Intermediate Hamiltonians for a donor with a Gaussian central cell

In the continuum in three dimensions, H = −½∇² + V(r) in atomic units, with V(r) = −1/r − 8e^(−r²). Bound the lowest level E with ℓ = 0 and with ℓ = 1, by splitting off a solvable Coulomb Hamiltonian H₀ and projecting the rest on N functions. Errors, in brackets, are relative to the binding energy.

Bounds are rounded outwards (lower ones down, upper ones up), and the Sturmians' κ and Z in the safe direction. Errors come from the printed numbers.

Write H = H₀ + W with W > 0. By Cauchy–Schwarz, W ≥ Σ|i⟩(B⁻¹)ᵢⱼ⟨j| for any N functions, where Bᵢⱼ = ⟨i|1/W|j⟩. Bazley takes H₀'s lowest eigenstates, so the levels are bounded below by those of an N×N matrix, but capped at the first level of H₀ that is left out. Ritz's upper bound uses ⟨i|W|j⟩ in place of B⁻¹. Integrals and eigenvalues are enclosed in interval arithmetic, and errors are measured from the middle of a validated node count's interval. The tables give that matrix's lowest eigenvalue, the cap, and the resulting bounds.

For ℓ = 0, −5.0968603 < E < −5.0968602, and the next level is between −0.5781 and −0.5780. The base potential −4.8/r leaves W = 3.8/r − 8e^(−r²). H₀'s levels begin −11.52, −2.88 and −1.28, and its first two reduced radial functions are r e^(−24r/5) and (1 − 12r/5)r e^(−12r/5). In the first, ⟨1/W⟩ ≈ 0.349460, whose inverse 2.86156 replaces ⟨W⟩ ≈ 11.1399. For N = 2, with normalized functions, B ≈ [[0.349460, −0.236054], [−0.236054, 0.903975]] and B⁻¹ ≈ [[3.47440, 0.907266], [0.907266, 1.34314]].
N | matrix's lowest | cap | lower | Ritz | lower, next level
1 | −8.658 | −2.88 | −8.66 (70%) | −0.38 (93%) | −2.88 (398%)
2 | −8.170 | −1.28 | −8.17 (60%) | −3.68 (28%) | −1.413 (144%)
3 | −8.064 | −0.72 | −8.07 (58%) | −3.90 (23%) | −1.413 (144%)
4 | −8.021 | −0.4608 | −8.03 (58%) | −3.97 (22%) | −1.413 (144%)
6 | −7.986 | −288/1225 | −7.99 (57%) | −4.02 (21%) | −1.413 (144%)

The deeper base −22/r, tuned for N = 6, has the levels −242, −60.5 and −242/9. In its lowest state, ⟨1/W⟩ ≈ 0.003362388, whose inverse 297.408 replaces ⟨W⟩ ≈ 454.049. For N = 2, with normalized functions, B ≈ [[0.00336239, −0.00132439], [−0.00132439, 0.0145355]] and B⁻¹ ≈ [[308.478, 28.1067], [28.1067, 71.3580]].
N | matrix's lowest | cap | lower | Ritz | lower, next level
1 | 55.41 | −60.5 | −60.5 (1090%) | 213 (4280%) | −60.5 (10400%)
2 | −0.872 | −242/9 | −26.9 (428%) | 2.90 (157%) | −26.9 (4550%)
3 | −5.096008 | −121/8 | −15.2 (198%) | −4.71 (7.6%) | −15.2 (2530%)
4 | −5.223 | −9.68 | −9.68 (90%) | −5.019 (1.5%) | −9.68 (1570%)
6 | −5.223 | −242/49 | −5.23 (2.6%) | −5.021 (1.5%) | −4.94 (755%)
The cap sets the lower bound on E at N = 1, 2, 3 and 4.

Bound Coulomb states are not complete, but the Sturmians Sₙ, which are r e^(−κr) times Laguerre polynomials orthonormal in the weight 1/r, are. With a base −Z/r, they make H₀ + ½κ² diagonal, with entries κ(n + 1) − Z for n = 0, 1, …. Projecting W on Sₙ/r then proves E ≥ −½κ² if that diagonal plus B⁻¹ is positive, and no omitted entry is negative. Any Z ≥ 4.5 keeps W positive, and Z is taken about as large as the omitted entries allow. The Ritz column uses its own κ, at which −½κ² is its result. For N = 1, κ = 3.22 and Z = 6.4 give the entries −3.18 and 0.04, and B⁻¹ ≈ 3.18098 lifts the first to 0.00098. For N = 2, κ = 3.1952 and Z = 9.5 give the entries −6.3048, −3.1096 and 0.0856. Then B ≈ [[0.1561063, −0.01978035], [−0.01978035, 0.1650472]], and the sum [[0.199870, 0.779563], [0.779563, 3.04270]] has determinant 0.00043.
N | κ | Z | lower | Sturmian Ritz | time
1 | 3.22 | 6.4 | −5.185 (1.7%) | −4.53 (11%) | 60 ms
2 | 3.1952 | 9.5 | −5.1047 (0.15%) | −5.024 (1.4%) | 0.2 s
3 | 3.19344 | 12.7 | −5.0991 (0.044%) | −5.0896 (0.14%) | 0.3 s
4 | 3.19299 | 15 | −5.09760 (0.015%) | −5.0912 (0.11%) | 0.4 s
6 | 3.1927678 | 22 | −5.096884 (0.00047%) | −5.096772 (0.0017%) | 0.8 s
From below, one Sturmian beats the best result with six bound states.

For ℓ = 1, −1.634164 < E < −1.634163, and the next level is between −0.1098 and −0.1097. With the base −4.8/r, H₀'s levels begin −2.88, −1.28 and −0.72, and its first two reduced radial functions are r²e^(−12r/5) and (1 − 4r/5)r²e^(−8r/5). In the first, ⟨1/W⟩ ≈ 1.0544946, whose inverse 0.948322 replaces ⟨W⟩ ≈ 1.32221. For N = 2, with normalized functions, B ≈ [[1.054495, 0.1606323], [0.1606323, 0.8151317]] and B⁻¹ ≈ [[0.977670, −0.192663], [−0.192663, 1.26476]].
N | matrix's lowest | cap | lower | Ritz | lower, next level
1 | −1.932 | −1.28 | −1.94 (19%) | −1.557 (4.7%) | −1.28 (1070%)
2 | −1.922 | −0.72 | −1.93 (18%) | −1.560 (4.5%) | −0.720 (556%)
3 | −1.917 | −0.4608 | −1.92 (17%) | −1.561 (4.5%) | −0.461 (320%)
4 | −1.915 | −0.32 | −1.92 (17%) | −1.561 (4.5%) | −0.320 (192%)
6 | −1.912 | −0.18 | −1.92 (17%) | −1.561 (4.5%) | −0.180 (64%)

The deeper base −14/r, tuned for N = 6, has the levels −24.5, −98/9 and −49/8. In its lowest state, ⟨1/W⟩ ≈ 0.0345736, whose inverse 28.9238 replaces ⟨W⟩ ≈ 38.5725. For N = 2, with normalized functions, B ≈ [[0.03457365, −0.01360218], [−0.01360218, 0.08655136]] and B⁻¹ ≈ [[30.8300, 4.84516], [4.84516, 12.3153]].
N | matrix's lowest | cap | lower | Ritz | lower, next level
1 | 4.424 | −98/9 | −10.89 (566%) | 14.1 (963%) | −10.9 (9830%)
2 | −1.5520 | −49/8 | −6.13 (275%) | −1.46 (11%) | −6.13 (5490%)
3 | −1.63815 | −3.92 | −3.92 (140%) | −1.6293 (0.30%) | −3.92 (3470%)
4 | −1.63815 | −49/18 | −2.73 (67%) | −1.6293 (0.30%) | −2.73 (2390%)
6 | −1.63822 | −49/32 | −1.6383 (0.25%) | −1.6300 (0.25%) | −1.54 (1300%)
The cap sets the lower bound on E at N = 1, 2, 3 and 4.

With Sturmians, the entries are κ(n + 2) − Z. For N = 1, κ = 1.875 and Z = 5.62 give the entries −1.87 and 0.005, and B⁻¹ ≈ 1.87048 lifts the first to 0.00048. For N = 2, κ = 1.834 and Z = 7.3 give the entries −3.632, −1.798 and 0.036. Then B ≈ [[0.2679809, 0.04980032], [0.04980032, 0.2156623]], and the sum [[0.266923, −0.900332], [−0.900332, 3.04678]] has determinant 0.0027.
N | κ | Z | lower | Sturmian Ritz | time
1 | 1.875 | 5.62 | −1.76 (7.7%) | −0.87 (47%) | 80 ms
2 | 1.834 | 7.3 | −1.682 (2.9%) | −1.571 (3.9%) | 0.2 s
3 | 1.8171 | 9 | −1.651 (1.0%) | −1.578 (3.4%) | 0.4 s
4 | 1.8104 | 10.8 | −1.6388 (0.28%) | −1.596 (2.3%) | 0.6 s
6 | 1.80814 | 14.4 | −1.63469 (0.032%) | −1.6311 (0.19%) | 0.8 s
From below, six Sturmians beat the best result with six bound states.